Lowest level of a quantum-well structure with 100 meV barriers

In this cross-section the outer rectangles reach to infinity. The inner columns are 6, 5 and 6 nm wide, and the inner rows, from the top, 6 and 5 nm high.

  1    2    3    4    5
  6   [7]   8    9   10
[11] [12] [13] [14]  15
 16   17  [18]  19   20

Brackets mark the well material, with V = 0 and effective mass m = 0.35. Elsewhere V = 100 meV and m = 0.4. Bound the lowest level E of −∇·c∇ + V in the plane, where c = (38.1/m) meV·nm², and its binding energy below the continuum of the quantum wells. Then bound the probabilities of some well-occupied rectangles.

Bounds, including those on the binding energy and probabilities, are rounded outwards (lower ones down, upper ones up). Gaps, binding energies and the probabilities' ranges come from the printed bounds.

In meV and nm, c = 108.9 in the well and 95.25 outside. Motion along any one column or row costs at least that line's one-dimensional lowest level ε.

line | well widths | ε ≥
column 1, 6, 11, 16 | 5 nm | 20.2
column 2, 7, 12, 17 | 11 nm | 6.1
column 3, 8, 13, 18 | unbounded | 0
column 4, 9, 14, 19 | 5 nm | 20.2
column 5, 10, 15, 20 | no well | 100
row 1, 2, 3, 4, 5 | no well | 100
row 6, 7, 8, 9, 10 | 6 nm | 15.6
row 11, 12, 13, 14, 15 | unbounded | 0
row 16, 17, 18, 19, 20 | 5 nm | 20.2

The outermost lines put the continuum's edge between 20.2098 and 20.2099. With ε as the potential along the other axis, and the smaller c throughout, the adiabatic bound is E ≥ 6.6 by columns and 9.1 by rows. Hard walls around a 6×11 nm rectangle give E ≤ 108.9×157π²/4356 ≤ 38.8, too high to show binding.

Hersch's method gives each shared border its own number p, and adds p∫ψ² over that border to the energy on one side and −p∫ψ² on the other, which changes nothing in total. Each rectangle then separates into intervals with these Robin coefficients at their ends (c∂ψ/∂n + pψ = 0), and E is at least the lowest rectangle's level. The table gives each interval's two coefficients and its ground state, with rounded constants and coordinates measured within the rectangle, and adds up the exact levels, each rounded down.

rectangle | x ends: ground state | y ends: ground state | level ≥
1 | (open, −86): exp(0.903x) | (−26, open): exp(−0.273y) | 100 − 77.7 − 7.1 = 15.2
2 | (86, 88): sin(0.389(6−x) + 0.40) | (−98, open): exp(−1.03y) | 100 + 14.4 − 100.9 = 13.5
3 | (−88, 36): cosh(0.924(5−x) + 0.43) | (−18, open): exp(−0.189y) | 100 − 81.4 − 3.5 = 15.1
4 | (−36, 0): cosh(0.385(6−x)) | (−82, open): exp(−0.861y) | 100 − 14.2 − 70.6 = 15.2
5 | (0, open): 1 | (−90, open): exp(−0.945y) | 100 − 85.1 = 14.9
6 | (open, −70): exp(0.735x) | (−56, 26): cosh(0.588(6−y) + 0.50) | 100 − 51.5 − 33.0 = 15.5
7 | (70, 62): sin(0.349x + 0.50) | (−14, 98): sin(0.0708(6−y) + 0.078) | 13.2 + 0.5 = 13.7
8 | (−62, −20): cosh(0.655(5−x) − 0.33) | (−66, 18): cosh(0.693(6−y) + 0.28) | 100 − 40.9 − 45.8 = 13.3
9 | (20, 78): sin(0.304(6−x) + 0.35) | (−94, 82): cosh(0.987(6−y) + 1.3) | 100 + 8.7 − 92.8 = 15.9
10 | (−78, open): exp(−0.819x) | (−46, 90): sinh(0.482(6−y) + 0.56) | 100 − 63.9 − 22.2 = 13.9
11 | (open, −22): exp(0.202x) | (90, 56): sin(0.404y + 0.45) | −4.5 + 17.7 = 13.2
12 | (22, 4): cos(0.176x − 0.85) | (70, 14): sin(0.305y + 0.44) | 3.3 + 10.1 = 13.4
13 | (−4, 22): cos(0.141x + 0.25) | (20, 66): sin(0.321(5−y) + 0.49) | 2.1 + 11.2 = 13.3
14 | (−22, 98): sinh(0.169(6−x) + 0.19) | (48, 94): sin(0.396(5−y) + 0.43) | −3.1 + 17.0 = 13.9
15 | (−98, open): exp(−1.03x) | (88, 46): sin(0.406y + 0.41) | 100 − 100.9 + 15.6 = 14.7
16 | (open, 0): 1 | (open, −90): exp(0.945y) | 100 − 85.1 = 14.9
17 | (0, −56): cosh(0.589x) | (open, −70): exp(0.735y) | 100 − 33.1 − 51.5 = 15.4
18 | (56, 76): sin(0.395(5−x) + 0.51) | (open, −20): exp(0.184y) | 16.9 − 3.7 = 13.2
19 | (−76, 18): cosh(0.798(6−x) + 0.24) | (open, −48): exp(0.504y) | 100 − 60.7 − 24.2 = 15.1
20 | (−18, open): exp(−0.189x) | (open, −88): exp(0.924y) | 100 − 3.5 − 81.4 = 15.1

Hence E ≥ 13.2, set by rectangles 11 and 18. Subdividing tightens this. Each row below uses the optimal p on its grid for the lower bound, and Rayleigh–Ritz with piecewise biquadratic functions for the upper one. Those end in exponential tails.

parts per inner side | per open side | numbers p | lower | upper | gap/binding | time
1 | 1 | 31 | 13.56 | 16.27 | 48% | 8 ms
2 | 2 | 142 | 14.18 | 14.71 | 9.4% | 20 ms
4 | 4 | 604 | 14.45 | 14.60 | 2.7% | 50 ms
8 | 8 | 2488 | 14.545 | 14.580 | 0.62% | 0.3 s
16 | 17 | 10676 | 14.5701 | 14.5789 | 0.16% | 2.1 s

It binds by 5.6309 to 5.6398 meV (the table divides by the first), where the adiabatic bound allows 11.2 and the certificate 7.1.

Add a potential ±v where the ground state has probability P. As a trial state it gives E(±v) ≤ E ± vP, so with E ≤ 14.5789, Hersch's lower bounds on E(+v) and E(−v) confine P.

place | v | E(+v) ≥ | E(−v) ≥ | proved range of P | best trial state
12 | 1 | 14.8871 | 14.1837 | 30.8% to 39.6% | 35.2%
13 | 1 | 14.7661 | 14.3055 | 18.7% to 27.4% | 23.0%
7 | 1 | 14.7093 | 14.3648 | 13.0% to 21.5% | 17.2%
18 | 1 | 14.6342 | 14.4429 | 5.5% to 13.6% | 9.5%
the barrier | 5 | 14.7482 | 14.3309 | 3.3% to 5.0% | 4.2%